Temple and Lehmann bounds for a spiked oscillator in the p wave

In the continuum in three dimensions, H = −∇² + V(r) (ħ = 1, mass ½), with V(r) = r² + 1/√r. Bound the lowest level E with ℓ = 1, using N-term polynomials in r times r² e^(−1.75r) or in r² times r² e^(−0.5r²) as reduced radial functions. Errors are relative to the kinetic energy.

Bounds are rounded outwards (lower ones down, upper ones up), and Temple's parameter ρ is rounded down. Errors and the gap come from the printed numbers.

Temple's bound, E ≥ ⟨H⟩ − σ²/(ρ − ⟨H⟩) with σ² = ⟨H²⟩ − ⟨H⟩², follows from (H − E)(H − ρ) ≥ 0. It needs a ρ above ⟨H⟩ and no higher than the rest of this sector's spectrum. Interval arithmetic shows V ≥ 0.855 + 0.962361r². That harmonic potential, a constant plus b²r² with b = 0.981, adds b(4n + 5) to that constant for n nodes. It therefore has its second level at 0.855 + 0.981·9 ≈ 9.684, so take ρ = 9.684. For reference, node counting gives 5.84708619 < E < 5.84708620, with a kinetic energy near 2.40. The tables give the N-term Ritz upper bound, that state's variance and Temple bound, and Lehmann's lower bound. Brackets give errors from the middle of the node count's interval.

For u = r² e^(−1.75r), Hu/u = 7/r + 1/√r − 3.0625 + r². ⟨1/r⟩ = 7/8 = 0.875, ⟨1/√r⟩ = 35√14 √π/256 ≈ 0.906707 and ⟨r²⟩ = 120/49 ≈ 2.44898, so ⟨H⟩ ≈ 6.418187. The square is 49/r² + 14/r^(3/2) − 41.875/r − 6.125/√r + 9.37890625 + 14r + 2r^(3/2) − 6.125r² + r⁴, so ⟨H²⟩ ≈ 50.02083 + 12.69390 − 36.64063 − 5.55358 + 9.37891 + 20.00000 + 3.66384 − 15.00000 + 11.19534 ≈ 49.7586 and σ² ≈ 8.5655. Temple subtracts 8.5655/3.2658 ≈ 2.623.
With u normalized and ru added, the matrices of 1, H and H² are S ≈ [[1, 1.42857], [1.42857, 2.44898]], H ≈ [[6.41819, 8.68873], [8.68873, 16.5273]] and G ≈ [[49.7586, 55.088], [55.088, 127.638]]. From the unrounded entries, Ritz's equation is λ² − 18.1798λ + 74.9236 ≈ 0. Lehmann's bound, the best Temple bound in the span, is the root below ρ of det(G − ρH − λ(H − ρS)), here λ² − 34.6807λ + 147.459 ≈ 0.
N | Ritz | its σ² | its Temple bound | Lehmann
1 | 6.42 (24%) | 8.57 | 3.79 (86%) | 3.79 (86%)
2 | 6.32 (20%) | 5.46 | 4.69 (48%) | 4.96 (37%)
3 | 5.917 (2.9%) | 1.32 | 5.56 (12%) | 5.69 (6.5%)
4 | 5.896 (2.0%) | 1.54 | 5.48 (15%) | 5.70 (6.1%)
6 | 5.8515 (0.18%) | 0.171 | 5.806 (1.7%) | 5.829 (0.75%)
8 | 5.8491 (0.084%) | 0.105 | 5.821 (1.1%) | 5.8378 (0.39%)
At N = 8 (80 ms), the Ritz state's innermost 1% of probability carries 42% of σ², and its outermost 1% carries 44%.

For u = r² e^(−0.5r²), Hu/u = 1/√r + 5. ⟨1/√r⟩ ≈ 0.852305, so ⟨H⟩ ≈ 5.852305. The square is 1/r + 10/√r + 25, so ⟨H²⟩ ≈ 0.75225 + 8.52305 + 25.00000 ≈ 34.27530 and σ² ≈ 0.02583. Temple subtracts 0.02583/3.832 ≈ 0.006741.
Adding r²u gives S ≈ [[1, 2.5], [2.5, 8.75]], H ≈ [[5.8523, 14.4177], [14.4177, 59.9825]] and G ≈ [[34.2753, 82.3291], [82.3291, 437.094]]. From the unrounded entries, Ritz's equation is λ² − 15.640687λ + 57.266433 ≈ 0. Lehmann's is λ² − 15.991603λ + 59.311731 ≈ 0.
N | Ritz | its σ² | its Temple bound | Lehmann
1 | 5.85231 (0.22%) | 0.0258 | 5.8455 (0.066%) | 5.8455 (0.066%)
2 | 5.84770 (0.026%) | 0.00656 | 5.8459 (0.049%) | 5.84612 (0.040%)
3 | 5.847266 (0.0075%) | 0.00299 | 5.84648 (0.025%) | 5.84650 (0.024%)
4 | 5.847162 (0.0032%) | 0.00171 | 5.84671 (0.016%) | 5.84672 (0.015%)
6 | 5.847109 (0.00095%) | 0.000776 | 5.84690 (0.0078%) | 5.84690 (0.0078%)
8 | 5.8470957 (0.00040%) | 0.000441 | 5.84698 (0.0044%) | 5.84698 (0.0044%)
At N = 8 (70 ms), the Ritz state's innermost 1% of probability carries 68% of σ², and its outermost 1% carries 7%. The node count's ρ = 9.78 would take Lehmann's bound to 5.846989 (0.0040%).

With ρ = 9.684, the tables give at best 5.84698 ≤ E ≤ 5.8470957, a gap of 0.0048%.